Raising a lower bound a few operators at a time: one O–H σ bond and two lone pairs of trifluoroacetic acid with its C2–O1–H angle at 145°, with one electron removed

Trifluoroacetic acid (C₂HF₃O₂, SMILES OC(=O)C(F)(F)F, with its heavy atoms numbered from the left), with its C2–O1–H angle set to 145°. Bond lengths in Å: O1–H 0.97. We keep 6 electrons in 4 localized RHF/6-31G orbitals, and freeze the other 50. Filled in the mean field: 1 = σ(O1–H), 2 = p(O1), 3 = sp(O1). Empty: 4 = σ*(O1–H).

Let a_p and b_p remove an up and a down electron from orbital p, and E_pq = a_p†a_q + b_p†b_q. Then H = Σ h_pq E_pq + ½ Σ (pq|rs) (E_pq E_rs − δ_qr E_ps) is defined by these rounded integrals, with h_pq = h_qp and (pq|rs) = (qp|rs) = (rs|pq). Any others are set to zero. That can drop small repulsion integrals, apart from their mean field, which we add to h. With that and the rounding, this H is only a model of the active space. Energies are in millihartree.
h11 = −4430, h22 = −3829, h33 = −4029, h44 = −2793, h13 = −241, h14 = −684, h34 = −27
(11|11) = 856, (11|22) = 646, (11|33) = 627, (11|44) = 699, (22|22) = 713, (22|33) = 673, (22|44) = 517, (33|33) = 847, (33|44) = 521, (44|44) = 686
(12|12) = 77, (13|13) = 53, (14|14) = 164, (23|23) = 56, (24|24) = 22, (34|34) = 25
(11|13) = −2, (11|14) = 125, (11|34) = 19, (22|13) = 19, (22|14) = 154, (33|13) = 59, (33|14) = 154, (33|34) = 8, (44|13) = 5, (44|14) = 13, (44|34) = 24
(12|23) = 31, (12|24) = 32, (13|14) = 8, (13|34) = 25, (14|34) = −6, (23|24) = 11

Here we take one electron away, and keep the same orbitals and geometry.

E₀ is the lowest energy of this finite-basis H for N↑ = 3 up and N↓ = 2 down electrons. Write u_p = a_p†a_p and d_p = b_p†b_p for the occupations. ⟨H⟩ is linear in the moments, the expectation values of normal-ordered products, which make up the reduced density matrices (RDMs). As H is real, we can take the state to be real, so that a product and its adjoint have the same moment. Minimizing ⟨H⟩ over all values of the moments that meet a chosen set of necessary conditions is a semidefinite program, and gives a lower bound (the variational 2-RDM method, or bootstrap).

The N-representability conditions that we impose are:
- Sum rules: ⟨(N↑ − 3)X⟩ = ⟨(N↓ − 2)X⟩ = 0, where X is 1, a_p†a_q or b_p†b_q.
- Box bounds: a product of occupations has a moment between 0 and 1, and any other moment is within ±0.5.
- ⟨A†A⟩ ≥ 0 for each single operator A that is a product of one or two creators or annihilators.
- The square O†O has ⟨O†O⟩ ≥ 0 for every real combination O of the operators in a chosen basis, so that their moment matrix ⟨A†B⟩ is positive semidefinite. It has a block for each way of changing N↑ and N↓: a†a (with b†b and 1), a†b, b†a, aa, ba, bb, a†a†, a†b†, b†b†, a, b, a† and b†. Complete blocks give the P (pair), Q (hole pair) and G (particle–hole) conditions.

This H is small enough to diagonalize, so we do that first. To make a trial state, we take the main kets of the exact lowest state, and optimize and round their amplitudes. This trial state, which we don't normalize, gives an upper bound. In its kets, pq creates the singlet pair a_p†b_q† + a_q†b_p†, pp creates a_p†b_p†, and a lone p creates a_p†.
ψ = 200|11 33 2⟩ + 16|14 33 2⟩ − 9|33 44 2⟩ − 5|11 34 2⟩ − 5|12 33 4⟩ − 2|11 44 2⟩
Its energy is U ≈ −14171.850, and its correlation energy, counted from the determinant of its most occupied natural orbitals, is 8.8. The orbitals hold 1.98, 1.00, 2.00 and 0.02 electrons. By the gap we mean U minus the lower bound, and by a gain or loss a rise or fall of the lower bound. We also solve with complete blocks beforehand, and use that bound and E₀ to judge our progress and decide when to stop.

We start with these operators in the basis:
Complete blocks: b†a
The bound is then −14841.

At each step we look for single operators or small groups that would rule out the current minimizer, and shortlist them, mainly by cheap estimates that use ψ. We try each candidate by solving again, and keep the one that raises the bound most per operator. Those that we show or work through are picked afterwards: the winner, and a sample that favours large gains and violations. Choices are made before rounding, and ties or very near ties are broken arbitrarily. Gains, losses and computed bounds follow from the rounded gaps, so a very small gain or loss shows as zero. Moments, matrix entries, weights and other diagnostics are each rounded from unrounded values, so they can disagree in the last digits, or show as zero when small. Numbers are computed in floating point unless they are called proved. Proved bounds are rounded outwards, and the windows between them come from the printed numbers, as do percentages. By the minimizer we mean the optimal moments, taken near their analytic centre if they aren't unique.

In tables, O combines the new operators, and perhaps some already in the basis, so that its square has a negative average at the minimizer.

Steps 1 to 10, showing only what we keep:
step | gap | add | O | ⟨O†O⟩ | in ψ | gain
1 | 669 | a1†, a3† | a1† + a3† | −1.0 | 0.01 | 169
2 | 500 | a1†b2†, a2†b3†, a3†b2† | a2†b3† + 0.9 a1†b2† + 0.9 a3†b2† | −1.9 | 0.01 | 95
3 | 405 | a1†b4, a4†b1 | a1†b4 − 0.4 a4†b1 | −0.18 | 0.12 | 48
4 | 357 | a4†b4 | a4†b4 + 0.9 a1†b4 | −0.32 | 0.015 | 21
5 | 336 | a2†b2 | a1†b4 − a2†b2 | −1.0 | <0.01 | 24
6 | 312 | a3†b3 | a1†b4 − a3†b3 | −1.0 | <0.01 | 28
7 | 283.5 | a1†b1 | a1†b1 − a2†b2 | −0.28 | 0.017 | 26.0
8 | 257.5 | a3†b4 | a1†b4 + a3†b4 | −0.90 | 0.002 | 31.4
9 | 226.1 | a1†b4†, a2†b2†, a3†b3† | a2†b2† + 0.9 a1†b4† + 0.9 a3†b3† | −2.2 | 0.01 | 56.1
10 | 170.0 | a1†b1† | a1†b1† + a2†b2† | −0.40 | 0.002 | 23.7

The dual solution is a certificate: it writes ⟨H⟩ as the bound plus nonnegative terms, such as weighted squares. A term's slack is its value in ψ, so the slacks add up to the gap and show where the bound, or ψ, falls short. In a tight certificate, an operator's square can therefore have a large weight only if the operator nearly annihilates ψ. A certificate's split into squares isn't unique, so squares that we quote in different places can come from different splits.

Step 11. The gap is 146.3. We try 23 candidates, and show 10.
The off-diagonal moments that lower the minimizer's energy most, relative to ψ, are ⟨d3b1†b4⟩ = −0.43 (0.07 in ψ; coefficient 258 in ⟨H⟩, counting every term with this moment), ⟨u3a1†a4⟩ = −0.30 (0.10 in ψ; coefficient 258 in ⟨H⟩), ⟨a1†b3†b2a2⟩ = −0.36 (0.00 in ψ; coefficient 62 in ⟨H⟩) and ⟨d2b1†b3⟩ = 0.5 (0.00 in ψ; coefficient −24 in ⟨H⟩).
add | O | ⟨O†O⟩ | in ψ | gain
a2†a1, a2†a3 | a2†a1 + a2†a3 | −1.0 | <0.01 | 22.4
b1†b2, b3†b2 | b1†b2 + 0.9 b3†b2 | −0.75 | 0.001 | 19.7
b1†b2, b3†b2, b4†b2 | b1†b2 + 0.8 b3†b2 + 0.8 b4†b2 | −1.9 | <0.01 | 29.8
a1†b3 | a1†b3 − a1†b4 | −0.30 | 0.015 | 7.0
a3†b1 | a2†b2 − a3†b1 | −0.19 | <0.001 | 8.6
a4†b3 | a4†b4 − 0.9 a3†b4 + 0.2 a4†b3 | −0.028 | 0.033 | 2.8
b2b1, b3b2 | b3b2 + 0.9 b2b1 | −0.75 | 0.001 | 20.4
a2†a3†, a2†a4† | a2†a3† − a2†a4† | −1.0 | 0 | 20.4
a1†b3† | a1†b3† + a2†b2† | −0.72 | 0 | 20.8
a3†b4† | a2†b2† + a3†b4† | −1.0 | <0.01 | 6.2
We keep a1†b3†, which puts a pair into σ(O1–H) and sp(O1). Since a1†b3† puts an electron into the nearly full sp(O1), it nearly annihilates ψ, and its square averages to about 0 there. The new certificate has a1†b3† in the square of a3†b3† + 0.32 a1†b3† + 0.2 a2†b2† + 0.09 a1†b4† + …, with weight 506, and its cross terms with a1†b3† supply 29 of the coefficient 38 of ⟨u1b3†b4⟩ in ⟨H⟩.

Step 12. The gap is 125.5. We try 22 candidates, and show 9.
Terms with most slack, taking at most one from each block: 46(0.5 − ⟨d2b1†b3⟩) has 23; 46(0.5 − ⟨u2a1†a3⟩) has 23.
(a) The minimizer has ⟨a2†b2†b4a3⟩ = −0.5 (0.00 in ψ; coefficient 22 in ⟨H⟩), ⟨u2⟩ = 1.00, ⟨u3⟩ = 1.00, ⟨d2⟩ = 0.02, ⟨d4⟩ = 0.01, ⟨u2d2⟩ = 0.02 and ⟨u3d4⟩ = 0.01. For O = a2†b2† + a3†b4†,
⟨O†O⟩ = [1 − ⟨u2⟩ − ⟨d2⟩ + ⟨u2d2⟩] + [1 − ⟨u3⟩ − ⟨d4⟩ + ⟨u3d4⟩] + 2⟨a2†b2†b4a3⟩ = 0.00 + 0.00 − 1.00 = −1.00, against less than 0.01 in ψ.
Adding a3†b4† would constrain ⟨a2†b2†b4a3⟩, whose box-bound term has slack 7. It gains 8.0.
(b) The minimizer has ⟨u2a1†a3⟩ = 0.5 (0.00 in ψ; coefficient −24 in ⟨H⟩), ⟨u1⟩ = 0.98, ⟨u1u2⟩ = 0.98, ⟨u2u3⟩ = 1.00 and ⟨a1†a3⟩ = 0.01. For O = a1†a2† + a2†a3†,
⟨O†O⟩ = [1 − ⟨u1⟩ − ⟨u2⟩ + ⟨u1u2⟩] + [1 − ⟨u2⟩ − ⟨u3⟩ + ⟨u2u3⟩] + 2[⟨a1†a3⟩ − ⟨u2a1†a3⟩] = 0.00 + 0.00 − 0.98 = −0.98, against 0 in ψ.
Adding a1†a2† and a2†a3† would constrain ⟨u2a1†a3⟩, whose box-bound term has slack 23. They gain 22.7.
(c) The minimizer has ⟨u2a3†a4⟩ = 0.5 (−0.02 in ψ; coefficient −22 in ⟨H⟩) and ⟨u2a1†a3⟩ = 0.5 (0.00 in ψ; coefficient −24 in ⟨H⟩). For A = a2†a3, B = a2†a1 and C = a2†a4,
⟨A†A⟩ = ⟨u3⟩ − ⟨u2u3⟩ = 0.00
⟨A†B⟩ = ⟨a1†a3⟩ − ⟨u2a1†a3⟩ = −0.49, ⟨B†B⟩ = ⟨u1⟩ − ⟨u1u2⟩ = 0.00
⟨A†C⟩ = ⟨a3†a4⟩ − ⟨u2a3†a4⟩ = −0.5, ⟨B†C⟩ = ⟨a1†a4⟩ − ⟨u2a1†a4⟩ = −0.41, ⟨C†C⟩ = ⟨u4⟩ − ⟨u2u4⟩ = 0.00
So O = A + 0.9B + 0.9C has ⟨O†O⟩ = −2.4, against less than 0.01 in ψ.
Adding a2†a1, a2†a3 and a2†a4 would constrain ⟨u2a1†a3⟩, ⟨u2a3†a4⟩ and ⟨u2a1†a4⟩, whose box-bound terms have slack 23 + 21 + 6 = 50. They gain 49.1.
Gains from other candidates: a2†a1 and a2†a3 → 22.6; b1†b2, b3†b2 and b4†b2 → 35.6; a3†b1 → 6.0; b2b1 and b3b2 → 22.4; a3†b1† → 2.2; b1†b2† and b2†b3† → 22.6.
We keep a2†a1, a2†a3 and a2†a4.

Step 13. The gap is 76.4. We try 23 candidates, and show 9.
The minimizer has ⟨d2b1†b3⟩ = 0.5 (0.00 in ψ; coefficient −24 in ⟨H⟩), ⟨d1d2⟩ = 0.01 and ⟨d2d3⟩ = 0.01. For O = b2b1 + b3b2,
⟨O†O⟩ = ⟨d1d2⟩ + ⟨d2d3⟩ − 2⟨d2b1†b3⟩ = 0.01 + 0.01 − 1.00 = −0.98, against less than 0.01 in ψ.
Adding b2b1 and b3b2 would constrain ⟨d2b1†b3⟩, whose box-bound term has slack 23. They gain 22.4.
Other candidates:
add | O | ⟨O†O⟩ | in ψ | gain
b1†b2 | a2†a3 + b1†b2 | −0.17 | 0.001 | 2.3
b1†b2, b3†b2 | b1†b2 + b3†b2 | −1.0 | <0.01 | 24.8
b1†b2, b3†b2, b4†b2 | b1†b2 + b3†b2 + b4†b2 | −2.9 | <0.01 | 49.7
b1†b2, b4†b2 | b1†b2 + b4†b2 | −1.0 | <0.01 | 21.1
b4†b2 | a2†a3 + b4†b2 | −1.0 | <0.01 | 10.0
a3†b1† | a2†b2† + a3†b1† | −0.18 | 0 | 2.7
a3†b4† | a2†b2† + a3†b4† | −1.0 | <0.01 | 9.0
b1†b2†, b2†b3† | b1†b2† + b2†b3† | −1.0 | 0.01 | 22.5
We keep b1†b2, b3†b2 and b4†b2. Since b1†b2 puts an electron into the nearly full σ(O1–H), it nearly annihilates ψ, and its square averages to only 0.0006 there. The new certificate has b1†b2 in the square of b1†b2 + 0.81 a2†a3 + 0.81 a2†a1 + 0.6 b3†b2 + …, with weight 38, and its cross terms with b1†b2 supply all of the coefficient 62 of ⟨a2†b2†b1a3⟩ in ⟨H⟩.

Step 14. The gap is 26.72. We try 23 candidates, and show 8.
Slack in each block or other part of the certificate, leaving out any that rounds to zero: box bounds 9.8, single operators 0.2, a†a 0.1, a†b 2.3, b†a 12.9, a†b† 1.3, a† 0.1.
The minimizer has ⟨u3d3⟩ = 0.85 (1.00 in ψ) and ⟨b1†b3⟩ = 0.05 (0.00 in ψ; coefficient −482 in ⟨H⟩). For A = a3†b1† and B = a3†b3†,
⟨A†A⟩ = 1 − ⟨u3⟩ − ⟨d1⟩ + ⟨u3d1⟩ = 0
⟨A†B⟩ = −⟨b1†b3⟩ + ⟨u3b1†b3⟩ = −0.018, ⟨B†B⟩ = 1 − ⟨u3⟩ − ⟨d3⟩ + ⟨u3d3⟩ = 0.002
So O = A + B has ⟨O†O⟩ = −0.034, against 0.0001 in ψ.
Adding a3†b1† gains 2.00.
Other candidates:
add | O | ⟨O†O⟩ | in ψ | gain
b2†b1 | a2†a3 + 0.2 b2†b1 | −0.014 | 0.040 | 1.82
b2†b3, b2†b4 | b2†b4 + 0.5 b2†b3 | −0.29 | 0.23 | 12.69
a3†b1 | a2†b2 − a3†b1 | −0.26 | <0.001 | 7.86
a4†b3 | a4†b4 + 0.4 a4†b3 | −0.13 | 0.14 | 10.45
b3b1, b4b1 | b4b1 + 0.5 b3b1 | −0.29 | 0.22 | 12.29
b3b1, b4b1, b4b3 | b4b1 + 0.5 b3b1 + 0.4 b4b3 | −0.37 | 0.20 | 13.07
a2†b1† | a2†b1† + a3†b2† | −0.26 | <0.001 | 6.17
We keep a4†b3, which moves an electron from sp(O1) to σ*(O1–H) and flips its spin. The new certificate has a4†b3 in the square of a3†b4 − 0.83 a4†b4 − 0.52 a1†b4 − 0.07 a4†b3 + …, with weight 303, and its cross terms with a4†b3 supply 40 of the coefficient 50 of ⟨a3†b3†b4a4⟩ in ⟨H⟩.

Step 15. The gap is 16.27. We try 22 candidates, and show 7.
Terms with most slack: the square of b1†a3 − 0.93 b1†a1 + 0.32 b1†a4 − 0.3 b3†a1 + … with weight 135 has 7.9; 8.4(0.5 + ⟨d1b3†b4⟩) has 4.0.
The minimizer has ⟨d2⟩ = 0.53 (0.00 in ψ), ⟨a2†b1†b2a3⟩ = −0.101 (0.00 in ψ; coefficient 62 in ⟨H⟩), ⟨u2⟩ = 1.00, ⟨u3⟩ = 1.00, ⟨d1⟩ = 0.94, ⟨u2d1⟩ = 0.94 and ⟨u3d2⟩ = 0.53. For O = a2†b1† + a3†b2†,
⟨O†O⟩ = [1 − ⟨u2⟩ − ⟨d1⟩ + ⟨u2d1⟩] + [1 − ⟨u3⟩ − ⟨d2⟩ + ⟨u3d2⟩] + 2⟨a2†b1†b2a3⟩ = 0.00 + 0.00 − 0.20 = −0.20, against less than 0.001 in ψ.
Adding a2†b1† gains 4.54.
Other candidates:
add | O | ⟨O†O⟩ | in ψ | gain
a3†a2 | a3†a2 + 0.8 b1†b2 | −0.12 | <0.001 | 4.26
b1†b3, b1†b4 | b1†b3 − b1†b4 | −0.93 | 0.017 | 6.59
b2†b1 | a2†a3 + 0.2 b2†b1 | −0.018 | 0.040 | 1.80
a3†b1 | a2†b2 − a3†b1 | −0.20 | <0.001 | 5.30
b3b2, b4b2 | b3b2 − b4b2 | −0.93 | 0.001 | 6.59
b1†b3†, b1†b4† | b1†b3† + b1†b4† | −0.93 | 0.001 | 6.59
We keep a3†b1, which moves an electron from σ(O1–H) to sp(O1) and flips its spin. The new certificate has a3†b1 in the square of a3†b1 + 0.34 a1†b1 − 0.08 a2†b2 − 0.023 a3†b3 + …, with weight 430, and its cross terms with a3†b1 supply 20 of the coefficient 118 of ⟨u3b1†b3⟩ in ⟨H⟩.

Step 16. The gap is 10.97. We try 22 candidates, and show 6.
Slack by part: box bounds 7.2, single operators 0.2, a†a 0.1, a†b 0.5, b†a 2.6, a†b† 0.3, a† 0.1.
(a) The minimizer has ⟨d2b3†b4⟩ = 0.5 (0.00 in ψ; coefficient −22 in ⟨H⟩), ⟨d2d3⟩ = 0.05 and ⟨d2d4⟩ = 0.01. For O = b3b2 − b4b2,
⟨O†O⟩ = ⟨d2d3⟩ + ⟨d2d4⟩ − 2⟨d2b3†b4⟩ = 0.05 + 0.01 − 1.00 = −0.94, against 0.001 in ψ.
Adding b3b2 and b4b2 would constrain ⟨d2b3†b4⟩, whose box-bound term has slack 0.3. They gain 7.67.
(b) The minimizer has ⟨d1b3†b4⟩ = −0.5 (−0.02 in ψ; coefficient 22 in ⟨H⟩), ⟨d1d3⟩ = 0.47 (0.99 in ψ), ⟨d1⟩ = 0.94, ⟨d3⟩ = 0.52, ⟨d4⟩ = 0.01, ⟨d1d4⟩ = 0 and ⟨b3†b4⟩ = 0. For O = b1†b3† + b1†b4†,
⟨O†O⟩ = [1 − ⟨d1⟩ − ⟨d3⟩ + ⟨d1d3⟩] + [1 − ⟨d1⟩ − ⟨d4⟩ + ⟨d1d4⟩] + 2[⟨d1b3†b4⟩ − ⟨b3†b4⟩] = 0.01 + 0.05 − 1.00 = −0.94, against 0.001 in ψ.
Adding b1†b3† and b1†b4† would constrain ⟨d1b3†b4⟩, whose box-bound term has slack 6.8. They gain 7.67.
(c) The minimizer has ⟨d1b3†b4⟩ = −0.5 (−0.02 in ψ; coefficient 22 in ⟨H⟩) and ⟨d1d3⟩ = 0.47 (0.99 in ψ). For A = b1†b3†, B = b1†b4† and C = b3†b4†,
⟨A†A⟩ = 1 − ⟨d1⟩ − ⟨d3⟩ + ⟨d1d3⟩ = 0.01
⟨A†B⟩ = −⟨b3†b4⟩ + ⟨d1b3†b4⟩ = −0.5, ⟨B†B⟩ = 1 − ⟨d1⟩ − ⟨d4⟩ + ⟨d1d4⟩ = 0.05
⟨A†C⟩ = ⟨b1†b4⟩ − ⟨d3b1†b4⟩ = −0.16, ⟨B†C⟩ = −⟨b1†b3⟩ + ⟨d4b1†b3⟩ = −0.16, ⟨C†C⟩ = 1 − ⟨d3⟩ − ⟨d4⟩ + ⟨d3d4⟩ = 0.47
So O = A + B + 0.3C has ⟨O†O⟩ = −1.1, against less than 0.01 in ψ.
Adding b1†b3†, b1†b4† and b3†b4† would constrain ⟨d1b3†b4⟩, whose box-bound term has slack 6.8. They gain 7.90.
Gains from other candidates: d1 and b3†b4 → 6.24; b1†b3 and b1†b4 → 7.61; b1†b3, b1†b4 and d2 → 7.69.
We keep b3b2 and b4b2.

Step 17. The gap is 3.30. We try 23 candidates, and show 10.
Terms with most slack: the square of b1†a4 + 0.46 b3†a4 + 0.4 b4†a4 − 0.16 b1†a1 + … with weight 324 has 0.8; the square of a1†b1† − 0.75 a1†b4† − 0.66 a2†b2† − 0.58 a3†b3† + … with weight 228 has 0.36.
The minimizer has ⟨d2b1†b3⟩ = 0.014 (0.000 in ψ; coefficient −24 in ⟨H⟩), ⟨d1d2⟩ = 0.006 and ⟨d2d3⟩ = 0.002. For O = b3b2 + 0.9 b2b1,
⟨O†O⟩ = ⟨d2d3⟩ + 0.81⟨d1d2⟩ − 1.8⟨d2b1†b3⟩ = 0.0020 + 0.0049 − 0.0252 = −0.0183, against 0.0006 in ψ.
Adding b2b1 gains 0.23.
Other candidates:
add | O | ⟨O†O⟩ | in ψ | gain
b2†b1, b2†b4 | b2†b4 − 0.1 b2†b1 | −0.0060 | 0.0041 | 0.43
a1†b3 | a1†b3 − 0.6 a2†b2 + 0.1 a4†b3 | −0.0037 | 0.0030 | 0.67
b3b1, b4b1, b4b3 | b4b3 + 0.8 b4b1 + 0.1 b3b1 | −0.022 | 0.0031 | 0.26
a2†b1† | a2†b3† − 0.4 a2†b1† + 0.3 a1†b2† | −0.00056 | 0.00063 | 0.02
a3†b1† | a1†b1† + 0.9 a3†b1† − 0.5 a1†b4† | −0.0034 | 0.00006 | 0.26
a4†b1† | a4†b1† − 0.7 a1†b4† | −0.0029 | 0.00004 | 0.30
a4†b2† | a2†b3† + 0.9 a1†b2† + 0.1 a4†b2† | −0.0086 | 0.0023 | 0.27
a4†b3† | a1†b1† − 0.5 a1†b4† + 0.2 a4†b3† | −0.00027 | 0.00015 | 0.01
a4†b4† | a1†b4† + a3†b3† + 0.1 a4†b4† | −0.0052 | 0.00022 | 0.47
We keep a1†b3, which moves an electron from sp(O1) to σ(O1–H) and flips its spin. To see why a1†b3 and a4†b3 go together, note that a1†b3|14 33 2⟩ = −a4†b3|11 33 2⟩ and a1†b3|12 33 4⟩ = a4†b3|11 33 2⟩. In ψ, |14 33 2⟩, |12 33 4⟩ and |11 33 2⟩ have amplitudes 16, −5 and 200, so they cancel in a1†b3 + 0.1 a4†b3. Its square averages to 0.0028 in ψ, against 0.013 for a1†b3 alone. The new certificate has a1†b3 in the square of a1†b3 + 0.91 a3†b1 − 0.8 a3†b4 + 0.1 a4†b3 + …, with weight 140.

Step 18. The gap is 2.627. We try 22 candidates, and show 10.
The minimizer has ⟨d2⟩ = 0.019 (0.001 in ψ). For A = a1†b4†, B = a2†b2† and C = a4†b4†,
⟨A†A⟩ = 1 − ⟨u1⟩ − ⟨d4⟩ + ⟨u1d4⟩ = 0.0100
⟨A†B⟩ = ⟨a1†b4†b2a2⟩ = −0.0012, ⟨B†B⟩ = 1 − ⟨u2⟩ − ⟨d2⟩ + ⟨u2d2⟩ = 0.0001
⟨A†C⟩ = −⟨a1†a4⟩ + ⟨d4a1†a4⟩ = −0.098, ⟨B†C⟩ = ⟨a2†b2†b4a4⟩ = −0.007, ⟨C†C⟩ = 1 − ⟨u4⟩ − ⟨d4⟩ + ⟨u4d4⟩ = 0.97
So O = A + B + 0.1C has ⟨O†O⟩ = −0.0036, against 0.00002 in ψ.
Adding a4†b4† gains 0.251.
Other candidates:
add | O | ⟨O†O⟩ | in ψ | gain
b2†b1, b2†b3, b2†b4 | b2†b4 − 0.1 b2†b1 + 0.04 b2†b3 | −0.0072 | 0.0038 | 0.612
b2†b1, b2†b4 | b2†b4 − 0.1 b2†b1 | −0.0059 | 0.0041 | 0.506
b2†b4 | b2†b4 + 0.8 a2†a4 + 0.5 b4†b2 | −0.0059 | 0.0064 | 0.311
b2b1 | b3b2 + 0.8 b2b1 | −0.016 | 0.0006 | 0.275
a2†b4† | a2†b3† − 0.5 a2†b4† | −0.0030 | 0.00015 | 0.434
a3†b1† | a2†b2† + 0.8 a3†b1† | −0.0017 | 0 | 0.281
a4†b3† | a2†b2† − 0.3 a4†b3† | −0.00076 | 0.000055 | 0.043
b1†b2†, b2†b4† | b1†b2† − 0.1 b2†b4† | −0.0059 | 0.0034 | 0.141
b1†b4†, b3†b4† | b1†b4† + 0.8 b3†b4† | −0.016 | 0.0006 | 0.233
We keep a2†b4†, which puts a pair into p(O1) and σ*(O1–H). The new certificate has a2†b4† in the square of a2†b3† − 0.49 a3†b2† − 0.28 a2†b4† − 0.17 a1†b2†, with weight 273, and its cross terms with a2†b4† supply 27 of the coefficient 64 of ⟨a1†b2†b4a2⟩ in ⟨H⟩.

Step 19. The gap is 2.193. We try 22 candidates, and show 10.
Slack by part: box bounds 0.06, single operators 0.15, a†a 0.08, a†b 0.36, b†a 1.31, bb 0.03, a†b† 0.20.
Terms with most slack: the square of b1†a4 + 0.6 b4†a4 − 0.28 b1†a1 + 0.23 b3†a4 + … with weight 366 has 0.6; the square of a3†b4 − 0.77 a3†b3 − 0.72 a1†b3 + 0.65 a1†b4 + … with weight 130 has 0.27; the square of a1†b1† − 0.82 a2†b2† − 0.62 a1†b4† − 0.08 a3†b3† + … with weight 342 has 0.15.
add | O | ⟨O†O⟩ | in ψ | gain
b2†b1 | a2†a4 + 0.6 b4†b2 + 0.05 b2†b1 | −0.0022 | 0.00086 | 0.112
b2†b1, b2†b4 | b2†b4 − 0.1 b2†b1 | −0.0055 | 0.0041 | 0.440
b2†b3 | a2†a4 + 0.8 b4†b2 − 0.2 a2†a1 + 0.02 b2†b3 | −0.00028 | 0.0014 | 0.013
b2†b4 | b2†b4 + 0.8 a2†a4 + 0.4 b4†b2 | −0.0054 | 0.0063 | 0.284
b2b1 | b3b2 + 0.9 b2b1 | −0.017 | 0.0006 | 0.274
a3†b4† | a2†b2† − 0.9 a3†b4† | −0.0067 | 0.00050 | 0.201
a4†b1†, a4†b4† | a4†b1† + 0.1 a4†b4† | −0.0022 | 0.00039 | 0.495
a4†b3† | a2†b2† − 0.3 a4†b3† | −0.0012 | 0.00006 | 0.078
a4†b4† | a1†b4† + a2†b2† + 0.1 a4†b4† | −0.0032 | 0.00002 | 0.179
b1†b4†, b3†b4† | b1†b4† + 0.9 b3†b4† | −0.017 | 0.0006 | 0.244
We keep b2†b4, which moves an electron from σ*(O1–H) to p(O1). The new certificate has b2†b4 in the square of a2†a4 + 0.9 b2†b4 + 0.89 a2†a3 + 0.55 a2†a1 + …, with weight 32, and its cross terms with b2†b4 supply 32 of the coefficient 64 of ⟨a1†b2†b4a2⟩ in ⟨H⟩.

Step 20. The gap is 1.909. We try 22 candidates.
As a check, we then solve for each operator not yet in block a†a, with these gains: the constant → 0.000; u1 → 0.000; a1†a2 → 0.048; a1†a3 → 0.000; a1†a4 → 0.000; u2 → 0.000; a3†a1 → 0.000; a3†a2 → 0.023; u3 → 0.000; a3†a4 → 0.000; a4†a1 → 0.000; a4†a2 → 0.147; a4†a3 → 0.000; u4 → 0.000; d1 → 0.000; b1†b3 → 0.000; b1†b4 → 0.000; b2†b1 → 0.156; d2 → 0.000; b2†b3 → 0.078; b3†b1 → 0.000; d3 → 0.000; b3†b4 → 0.000; b4†b1 → 0.000; b4†b3 → 0.000; d4 → 0.000.
And for each not yet in block bb: b2b1 → 0.099; b3b1 → 0.000; b4b1 → 0.000; b4b3 → 0.000.
And for each not yet in block a†b†: a2†b1† → 0.065; a3†b1† → 0.153; a3†b4† → 0.154; a4†b1† → 0.265; a4†b2† → 0.129; a4†b3† → 0.023; a4†b4† → 0.121.
The best of these is also the best of our candidates. We keep a4†b1†, which puts a pair into σ(O1–H) and σ*(O1–H). The new certificate has a4†b1† in the square of a4†b1† − 0.98 a1†b4† + 0.33 a1†b1† − 0.21 a1†b3† + …, with weight 115, and its cross terms with a4†b1† supply 77 of the coefficient 250 of ⟨d1a1†a4⟩ in ⟨H⟩.

Step 21. The gap is 1.644. We try 22 candidates, and show 8.
Slack by part: box bounds 0.01, single operators 0.02, a†a 0.23, a†b 0.35, b†a 0.85, bb 0.02, a†b† 0.16.
add | O | ⟨O†O⟩ | in ψ | gain
b2†b1 | b2†b4 − 0.1 b2†b1 | −0.0020 | 0.0041 | 0.230
b2†b3 | a2†a4 + 0.8 b2†b4 + 0.3 b4†b2 + 0.05 b2†b3 | −0.0024 | 0.0038 | 0.144
a2†b1, a2†b4 | a2†b4 − 0.9 a2†b1 | −0.0042 | 0 | 0.477
b2b1 | b3b2 + 0.6 b2b1 | −0.0068 | 0.00061 | 0.204
a1†a3†, a3†a4† | a1†a3† + a3†a4† | −0.0042 | 0 | 0.065
a3†b4† | a2†b2† + 0.9 a3†b4† | −0.0045 | 0.00050 | 0.159
a4†b2† | a2†b3† + 0.4 a1†b2† + 0.07 a4†b2† | −0.0013 | 0.0013 | 0.158
a4†b3† | a4†b1† − 0.5 a1†b4† + 0.4 a4†b3† | −0.0034 | 0.00030 | 0.894
We keep a4†b3†, which puts a pair into sp(O1) and σ*(O1–H).

With 32 operators added, the bound is −14172.600 and the gap is 0.750. We stop here to keep the program small.

Gains from completing one block: a†a → 0.567; a†b → 0.337; aa → 0.000; ba → 0.147; bb → 0.118; a†a† → 0.097; a†b† → 0.470; b†b† → 0.118.
Completing every block, which gives all of P, Q and G, would leave a gap of 0.104. Adding the T1 and T2 conditions as well, ⟨O†O + OO†⟩ ≥ 0 for every cubic O, would leave 0.104.

To see which of the first 18 choices still matter, we take each out of the final basis in turn:
operators | gain when added | loss if removed now
a1†, a3† | 169 | 0.000
a1†b2†, a2†b3†, a3†b2† | 95 | 0.521
a1†b4, a4†b1 | 48 | 72.4
a4†b4 | 21 | 84.5
a2†b2 | 24 | 16.47
a3†b3 | 28 | 18.31
a1†b1 | 26.0 | 20.25
a3†b4 | 31.4 | 4.93
a1†b4†, a2†b2†, a3†b3† | 56.1 | 8.22
a1†b1† | 23.7 | 1.725
a1†b3† | 20.8 | 0.423
a2†a1, a2†a3, a2†a4 | 49.1 | 63.6
b1†b2, b3†b2, b4†b2 | 49.7 | 42.8
a4†b3 | 10.45 | 4.77
a3†b1 | 5.30 | 5.86
b3b2, b4b2 | 7.67 | 7.20
a1†b3 | 0.67 | 0.811
a2†b4† | 0.434 | 0.438

Call an orbital full if it holds over 1.5 electrons in ψ, empty if under 0.5, and otherwise half-full. This is what the bound loses when a whole class of operators is taken out of the basis, leaving aside the constant and any linear operators:
takes electrons from | puts them into | operators | loss
full | half-full | 4 | 92.2
empty | half-full | 3 | 49.5
half-full | full | 4 | 60.9
half-full | empty | 2 | 40.0
full | full | 8 | 286.2
empty | full | 4 | 432
half-full | half-full | 2 | 150.0
full | empty | 4 | 273.4
empty | empty | 2 | 233.0
full, half-full | – | 1 | 7.20
empty, half-full | – | 1 | 7.20
– | full, full | 3 | 4.40
– | full, half-full | 3 | 0.521
– | empty, full | 3 | 4.03
– | half-full, half-full | 1 | 2.95
– | empty, half-full | 1 | 0.438

For a proof in whole numbers, we take the conditions that we chose, and leave out operators or split blocks wherever that loses little. We then search for whole numbers near their sum-of-squares certificate for 40⟨H⟩, by lattice reduction and simulated annealing. Each Gram matrix Z below is given by its lower triangle. It is positive semidefinite, since in Gaussian elimination every pivot is positive, and so Σ Z_AB ⟨A†B⟩ ≥ 0.

a2†a1: 2508
a2†a4: 280 2348
a2†a3: 920 880 1345
b1†b2: 800 582 1240 1219
b2†b4: 930 1068 666 518 758
b3†b2: 781 577 964 920 502 723
b4†b2: 798 880 440 280 613 324 557
Pivots: 2508, 2317, 747, 42, 6.6, 0.84, 0.88

a1†b4: 51151
a3†b4: −67 43301
a4†b4: 6747 −1042 27284
a1†b1: −10848 −273 −17276 25678
a3†b3: −1117 4168 −507 −2336 16368
a3†b1: −374 0 493 162 −1626 11367
a2†b2: 287 1808 536 −3234 −6215 −1259 5879
a1†b3: 4875 −4262 −1747 −1387 6571 796 −3111 4531
a4†b1: −4201 68 −4369 4701 64 −210 −534 −181 1071
a4†b3: 901 −1041 663 −614 292 127 −225 352 −160 65
Pivots: 51151, 43301, 26369, 13846, 15413, 11185, 1777, 17, 0.02, 0.02

b1†a4: 21468
b4†a4: 10009 4703
b3†a4: 6190 2856 1988
b1†a1: −4416 −2105 −1047 1192
b4†a1: −2359 −1107 −661 511 262
b3†a1: −2039 −969 −527 504 232 226
b3†a3: −1064 −493 −312 216 117 97 63
b1†a3: −550 −253 −226 31 54 26 26 52
b2†a2: −746 −348 −215 154 82 71 37 19 26
b4†a3: 172 82 41 −47 −20 −20 −9 0 −6 2
Pivots: 21468, 37, 179, 27, 0.12, 3.8, 6.1, 6.6, 0.03, 0.007

b3b2: 1210
b4b2: −556 256
Pivots: 1210, 0.52

a1†b1†: 24458
a3†b3†: 2942 24411
a2†b2†: 2280 1276 19686
a4†b1†: −875 901 698 18729
a1†b4†: −11497 −3282 482 −12821 15077
a1†b3†: −1723 8915 459 −1341 1388 3784
a4†b3†: −1900 300 −137 5470 −2956 −175 1722
Pivots: 24458, 24057, 19432, 18628, 11, 25, 3.6

a2†b3†: 11679
a2†b4†: −4479 1834
a3†b2†: −3938 1576 1522
a1†b2†: −1800 719 647 289
Pivots: 11679, 116, 157, 0.88

Single squares, with |O|² = O†O: 34638|a2†b4|² + 2319|a2†a3†|²
Sum rules: (N↑ − 3)(−103504 + 12256 u1 + 880 a1†a3 + 10320 a1†a4 + 13012 u2 + 10704 u3 + 880 a3†a4 + 9136 u4 + 31770 d1 + 1520 b1†b3 + 12320 b1†b4 + 20669 d2 + 21171 d3 + 8958 b3†b4 + 59414 d4) + (N↓ − 2)(−65437 + 4882 u1 + 226 a1†a3 + 12320 a1†a4 − 5930 u2 + 4729 u3 + 11382 d1 + 880 b1†b3 + 10320 b1†b4 + 12597 d2 + 11578 d3 + 880 b3†b4 + 8262 d4)
Subtract the averages of all these from 40⟨H⟩. For example, these coefficients of 40⟨H⟩ split as follows:
⟨a1†a4⟩: −54720 = 560 (a†a) − 12100 (b†a) + 2100 (a†b†) − 45280 (sum rules)
⟨b1†b4⟩: −54720 = −30434 (a†b) + 22994 (a†b†) − 47280 (sum rules)
⟨u3a1†a4⟩: 10320 = 10320 (sum rules)
⟨d1a1†a4⟩: 10000 = −9402 (a†b) + 8832 (b†a) − 1750 (a†b†) + 12320 (sum rules)
⟨d3a1†a4⟩: 12320 = −704 (a†b) + 1054 (b†a) − 350 (a†b†) + 12320 (sum rules)
The remainder is −566896 + 8⟨u1u4⟩ − 10⟨u2u3⟩ + 11⟨u4d2⟩ + 13⟨u4d4⟩ + 1756⟨d1d4⟩ + 18⟨d2d3⟩, which by the box bounds is at least −566906.
So E₀ ≥ −566906/40. The computed bound was −14172.600, so this shorter proof gives up 0.050.

With the trial state, we have proved −14172.650 ≤ E₀ ≤ −14171.850, a window of 0.800, or 9.1% of ψ's correlation energy. Our earlier diagonalization gave E₀ ≈ −14171.954, so the lower bound is off by 0.696 and the upper by 0.104.